A strict-correlation bound on the ground state of three electrons hopping on 7 sites of a kagome lattice

A finite lattice model has three spin-½ electrons, at most two per site. Along two unit vectors at 60°, the sites are A (1,0), B (0,1), C (1,1), D (2,1), E (1,2), F (0,3), G (1,3):

   A
  B C D
     E
    F G

The softened Coulomb pair energy 120/(r + 2) is rounded to w = 40, 32, 30, 26, 24 at squared distances r² = 1, 3, 4, 7, 9. A pair on one site has w = 60. A neutralizing background, −(3/7)Σ_j w_ij, gives the rounded site energies v = A −108, B −111, C −121, D −113, E −121, F −111, G −108. With n_i counting the particles on site i, the Hamiltonian is Ĥ = T + Σ v_i n_i + W, where W is the total repulsion and T hops with amplitude −t = −5 along the bonds AB, AC, BC, CD, CE, DE, EF, EG, FG. E₀ is its lowest eigenvalue.

Bounds are rounded outwards (lower ones down, upper ones up). Gaps come from the printed numbers.

The pair energies are
   A  B  C  D  E  F  G
A 60 40 40 32 30 26 24
B    60 40 30 32 30 26
C       60 40 40 32 30
D          60 40 30 32
E             60 40 40
F                60 40
G                   60

Upper bounds. Without hopping, the best configuration (list of occupied sites) is BDF, with repulsion 30 + 30 + 30 = 90 and site energy −335, so E₀ ≤ −245. A trial vector from diagonalizing 147 states of least |S_z| gives E₀ ≤ −274.09, with ⟨n⟩ = A 0.39, B 0.40, C 0.55, D 0.31, E 0.55, F 0.40, G 0.39 (rounding makes them total 2.99). Gaps are relative to the 29.09 that hopping gains.

Lower bounds. For any potential u, Ĥ = (T + Σ (v_i + u_i) n_i) + (W − Σ u_i n_i). The first part describes free fermions, and is at least the sum of its lowest filled levels, which are rounded down here. The second is classical, and is at least its minimum over the 77 configurations.
1. Take u = 0. The filled levels sum to −2·131.63 − 122.42 = −385.68. The classical minimum is 88, at ADF (tied with ADG and BDG). So E₀ ≥ −297.68 (gap 81%).
2. Take u = −v, which leaves bare hopping. The filled levels sum to −2·14.07 − 8.67 = −36.81. The classical minimum is 90 − 335 = −245, at BDF. So E₀ ≥ −281.81 (gap 27%).
3. Take the mean field of the trial occupations, Σ_{j≠i} w_ij ⟨n_j⟩ + 30⟨n_i⟩, rounded and shifted: u = (0, 3, 11, 6, 11, 3, 0). The filled levels sum to −2·123.08 − 117.13 = −363.29. The classical minimum is 90 − 12 = 78, at BDF. So E₀ ≥ −285.29 (gap 39%).
4. Maximize over u, which is Kohn–Sham theory with the strictly correlated functional, and round: u = (0, 2, 16, 6, 16, 2, 0). The filled levels sum to −2·120.66 − 116.55 = −357.87. The classical minimum is 110 − 32 = 78, at ACE (tied with 9 others). So E₀ ≥ −279.87 (gap 20%).

Before u is rounded, mixtures of the free ground states and of the classical minima share one density, A 0.40, B 0.46, C 0.52, D 0.24, E 0.52, F 0.46, G 0.40 (uncertified). The determinant of the filled levels is itself a trial state, with energy at most −270.5. The gap of 5.78 has two sources: the trial vector lies 1.92 above step 4's sum of levels and 3.86 above its classical minimum. Eight of the vector's likeliest configurations are
configuration | repulsion W | Σu | W − Σu above its minimum | probability
AEF | 30 + 26 + 40 = 96 | 18 | 0 | 0.050
BCG | 40 + 26 + 30 = 96 | 18 | 0 | 0.050
ACG | 40 + 24 + 30 = 94 | 16 | 0 | 0.046
AEG | 30 + 24 + 40 = 94 | 16 | 0 | 0.046
ACF | 40 + 26 + 32 = 98 | 18 | 2 | 0.043
BEG | 32 + 26 + 40 = 98 | 18 | 2 | 0.043
BCE | 40 + 32 + 40 = 112 | 34 | 0 | 0.041
CEF | 40 + 32 + 40 = 112 | 34 | 0 | 0.041

Changing the hopping, with u optimized anew and each gap relative to that hopping's gain:
t | E₀ ≥, with u = 0 | E₀ ≥, best u | E₀ ≤ | gap
1 | −277.0 | −251.15 | −248.26 | 89%
2 | −280.7 | −258.21 | −254.06 | 46%
5 | −297.7 | −279.87 | −274.09 | 20%
8 | −318.1 | −301.76 | −295.31 | 13%
20 | −404.7 | −389.90 | −382.46 | 5.4%
80 | −845.3 | −831.37 | −823.27 | 1.4%